Elementary eigenfunctions of an electron and the charges 13 and −3 at E = −2

An electron in ℝ³ has H = −½Δ − 13/r_A + 3/r_B in atomic units, with A and B fixed R apart. In ξ = (r_A+r_B)/R and η = (r_B−r_A)/R, some eigenfunctions are an exponential times a polynomial. At which distances does that happen for axial angular momentum 2 and energy −2? Which levels are these, and what bounds follow at other R?

Bounds are rounded outwards (lower ones down, upper ones up). Slacks come from the printed bounds.

Put p = R and ψ = (x+iy)²f(ξ)g(η), with AB along z. Then 2r_Ar_B(H + 2) acts on fg as X + Y, where
X = −(ξ²−1)∂² − 6ξ∂ + p²(ξ²−1) − 10pξ and Y = −(1−η²)∂² + 6η∂ + p²(1−η²) − 16pη,
the last coefficients being R times the charges' sum 10 and difference 16. A solution needs Xf = αf and Yg = −αg. With s = ξ − 1, X acts as follows on the powers of s that multiply e^(−ps):
1 → −4p − 4ps,
s → −6 − 6s − 2ps²,
s² → −16s + (4p − 14)s².
So it keeps polynomials of degree 2. In w = −η − 1, −Y has the same form, and keeps those of degree 5:
1 → −10p − 10pw,
w → −6 + (−6p − 6)w − 8pw²,
w² → −16w + (−2p − 14)w² − 6pw³,
w³ → −30w² + (2p − 24)w³ − 4pw⁴,
w⁴ → −48w³ + (6p − 36)w⁴ − 2pw⁵,
w⁵ → −70w⁴ + (10p − 50)w⁵.

The leading minors of α minus the first tridiagonal matrix are
α + 4p,
α² + 4pα + 6α,
α³ + 20α² − 16p²α + 84α − 128p².
The leading minors of α minus the second tridiagonal matrix begin
α + 10p,
α² + 16pα + 6α + 60p²,
α³ + 18pα² + 20α² + 92p²α + 108pα + 84α + 120p³ − 440p²,
α⁴ + 16pα³ + 44α³ + 56p²α² + 320pα² + 564α² − 64p³α − 1328p²α + 1344pα + 2016α − 240p⁴ − 7040p³ − 10560p².
Eliminating α, the two determinants share a root, for p ≠ 0, exactly when 30625p¹⁰ − 7392450p⁸ + 575145324p⁶ − 14449615336p⁴ + 1858215840p² + 51251616000 = 0. That has 4 positive roots. The zeros of f on ξ > 1 and of g on |η| < 1 then say which level it is, by Sturm's theorem, and it is named after its united-atom limit.

p ≈ 1.426, R₀ in [1.4259, 1.426], α ≈ −15.65: f ≈ (ξ+0.61)(ξ−0.04)e^(−pξ) has no node and g ≈ (η+6.46)(η+4.04)(η+2.37)(η−0.13)(η−0.69)e^(pη) has 2 nodes, so this is 5gδ.
p ≈ 7.476, R₀ in [7.4763, 7.4764], α ≈ 24.65: f ≈ (ξ−1.15)(ξ−1.44)e^(−pξ) has 2 nodes and g ≈ (η+1.95)(η+1.53)(η+1.27)(η+1.10)(η−0.85)e^(pη) has one node, so this is 6fδ.
p ≈ 8.836, R₀ in [8.8359, 8.836], α ≈ −7.93: f ≈ (ξ+0.85)(ξ−1.20)e^(−pξ) has one node and g ≈ (η+1.62)(η+1.30)(η+1.11)(η−0.73)(η−0.91)e^(pη) has 2 nodes, so this is 6gδ.
p ≈ 10.35, R₀ in [10.35, 10.351], α ≈ −48.01: f ≈ (ξ+0.91)(ξ+0.73)e^(−pξ) has no node and g ≈ (η+1.36)(η+1.12)(η−0.63)(η−0.82)(η−0.94)e^(pη) has 3 nodes, so this is 6hδ.

By the virial theorem the product RE falls along a level as R grows. So (−2)R₀/R is a lower bound at every R < R₀, and an upper bound at every R > R₀. Here it is beside enclosures from long Laguerre and Legendre series with proved tails, the slack being its distance from their nearer end:
level | R | bound | enclosure | slack/(−E)
5gδ | 1.3 | E ≥ −2.194 | [−1.992, −1.991] | 10%
5gδ | 1.5 | E ≤ −1.901 | [−2.007, −2.006] | 5.2%
6fδ | 7 | E ≥ −2.137 | [−1.982, −1.981] | 7.8%
6fδ | 8 | E ≤ −1.869 | [−2.019, −2.018] | 7.4%
6gδ | 8 | E ≥ −2.209 | [−1.966, −1.965] | 12%
6gδ | 9 | E ≤ −1.963 | [−2.007, −2.006] | 2.1%
6hδ | 10 | E ≥ −2.071 | [−1.987, −1.986] | 4.2%
6hδ | 11 | E ≤ −1.881 | [−2.024, −2.023] | 7.0%